One qubit and two modes with anisotropic and tilted coupling

With Pauli matrices X, Y, Z and untruncated oscillators a and b, in units of a's quantum,
H = 0.5Z + a†a + 1.5b†b + [(0.4X + 0.2iY)a† + h.c.] + (0.4X + 0.2Z)(b + b†).
Bound the ground energy E from below, by sums of squares and by constraints on the ground state's moments.

Bounds are rounded outwards (lower ones down, upper ones up). Gaps and percentages come from the printed numbers, unless stated otherwise.

H is real. A Ritz state with up to 6 quanta gives E ≤ −0.75718523, which is S ≈ 0.257 below the uncoupled level at −0.500. Dropping the squares A†A with A = 0.4X + 0.2iY + a and 1.5A†A with A = (4/15)X + (2/15)Z + b leaves −1/3 + 0.66Z, so E ≥ −0.9934, a gap of 0.92 S.

Any other squares A†A may be dropped too, if what remains acts on the qubit alone. Letting A combine a, a†, b, b† and qubit operators of the same symmetry gives −0.7861, closing 88% of that gap. Further terms in A, the best pair first, with the runners-up in brackets:
Za and Za†: −0.7655, 96% closed (in their place, the pair with Zb would reach about −0.7768 and that with iYa −0.7820).
Xb and Xb†: −0.7619, 98% closed (in their place, the pair with iYb would reach about −0.7623 and that with iYa −0.7627).
Zb and Zb†: −0.7589, 99% closed (in their place, the pair with Xa would reach about −0.7604 and that with iYb −0.7606).
iYb and iYb†: −0.75797, 99.7% closed (in their place, the pair with Xa would reach about −0.75842 and that with iYa −0.75882).

Pruned and rounded, such a certificate is H = R + Σ Qᵢⱼvᵢ†vⱼ, with Q positive semidefinite and given by its lower triangle:
v = (1, X, iY, a, a†, b, b†, Za, Za†, Xb),
Q = [0.048; 0, 0.366; −0.037, −0.271, 0.295; 0, 0.209, −0.015, 0.658; 0, 0.073, −0.063, 0.014, 0.018; −0.021, 0.098, −0.062, −0.017, 0.012, 0.223; 0.002, 0.065, −0.062, −0.012, 0.017, 0, 0.02; 0, 0.06, 0.037, 0.021, 0.009, 0.022, 0.02, 0.296; 0, −0.092, 0.081, −0.009, −0.021, −0.02, −0.022, −0.014, 0.028; 0.237, 0.019, −0.2, 0, 0, 0, 0, 0, 0, 1.257].
Expanding reproduces H's terms with oscillators, for example:
Xa: 0.209 + 0.073 + 0.037 + 0.081 = 0.4
iYa: −0.06 − 0.092 + 0.015 − 0.063 = −0.2
Xb: 0.237 + 0.098 + 0.065 = 0.4
Zb: 0.2
a†a: 0.658 + 0.018 + 0.296 + 0.028 = 1
b†b: 0.223 + 0.02 + 1.257 = 1.5
b: −0.021 + 0.002 + 0.019 = 0
iYb: 0.062 − 0.062 = 0
a²: 0.014 − 0.014 = 0
ab: −0.012 + 0.012 = 0
What remains is R = −0.775, so E ≥ −0.775. This short version closes 92% of the first gap.

Allowing every A that is linear in the oscillators is the same as minimizing ⟨H⟩ over moments of degree 2 with all ⟨A†A⟩ ≥ 0, and gives −0.75794. An eigenstate also has ⟨[H, O]⟩ = 0, which that optimum violates. Of the most violated cases, these four gain most, with shares from unrounded bounds:
[H, Xa] = −0.4 + 0.2Z − Xa + iYa − 0.4(Za² − Za†a) + 0.4i(Yab + Yb†a) has the mean 0.0054. Imposed alone, it closes 1.7% of what is left.
[H, iYa] = 0.2 − 0.4Z + Xa − iYa − 0.8(Za² + Za†a + Zab + Zb†a) + 0.4(Xab + Xb†a) has the mean 0.0065. Imposed alone, it closes 1.5% of what is left.
[H, Xb] = −0.4 + 0.2iY − 1.5Xb + iYb − 0.4(Zab − Za†b) + 0.4i(Yb² + Yb†b) has the mean 0.0053. Imposed alone, it closes 1.5% of what is left.
[H, iYb] = 0.2X − 0.4Z + Xb − 1.5iYb − 0.8(Zab + Za†b + Zb² + Zb†b) + 0.4(Xb² + Xb†b) has the mean 0.0047. Imposed alone, it closes under 1% of what is left.
A ground state has ⟨O†[H, O]⟩ ≥ 0 as well, since O cannot lower its energy. The cases that limit the fourth moments are
O = a²: ⟨0.8Xa†²a + 0.4iYa†²a + 2a†²a²⟩ ≤ 0.
O = ab: ⟨0.4(Xa†b†a + Xa†b†b) + 0.2Za†b†a + 0.2iYa†b†b + 2.5a†b†ab⟩ ≤ 0.
O = b²: ⟨0.8Xb†²b + 0.4Zb†²b + 3b†²b²⟩ ≤ 0.

In the table O runs over the products whose commutator fits the degree, and ⟨Oᵢ†[H, Oⱼ]⟩ is a positive matrix.
constraints | moments | lower bound | gap/S | time
degree 2: squares | 32 | −0.75794 | 0.0029 | 10 ms
and [H, O] | 32 | −0.75772 | 0.0021 | 10 ms
and O†[H, O] | 32 | −0.75772 | 0.0021 | 20 ms
degree 4: squares alone | 145 | −0.75794 | 0.0029 | 60 ms
and O†[H, O] for O = a², ab, b² | 145 | −0.7571871 | 7.3e-6 | 60 ms
and [H, O] | 145 | −0.7571865 | 4.9e-6 | 70 ms
and O†[H, O] | 145 | −0.75718525 | 7.8e-8 | 0.1 s
Squares of degree 4 alone gain nothing, as their quartic terms cannot cancel. The solver's residuals are bounded with the ground state's ‖aᵏψ‖ ≤ 0.6ᵏ and ‖bᵏψ‖ ≤ 0.4ᵏ, which follow from taking those powers for O. Maximizing ⟨H⟩ under the last row's constraints gives E ≤ −0.7571852 with no trial state.

With ⟨H⟩ held below the Ritz bound, the sixth row encloses these moments of the equal mixture of ground states:
moment | first row's optimum (uncertified) | proved
⟨Z⟩ | −0.814 | [−0.8150, −0.8149]
⟨Xa⟩ | −0.280 | [−0.2766, −0.2765]
⟨iYa⟩ | 0.228 | [0.2282, 0.2283]
⟨Xb⟩ | −0.169 | [−0.1671, −0.1670]
⟨Zb⟩ | −0.118 | [−0.1177, −0.1176]
⟨a²⟩ | 0.066 | [0.0649, 0.0650]
⟨a†a⟩ | 0.080 | [0.0779, 0.0780]
⟨b†b⟩ | 0.044 | [0.0437, 0.0438]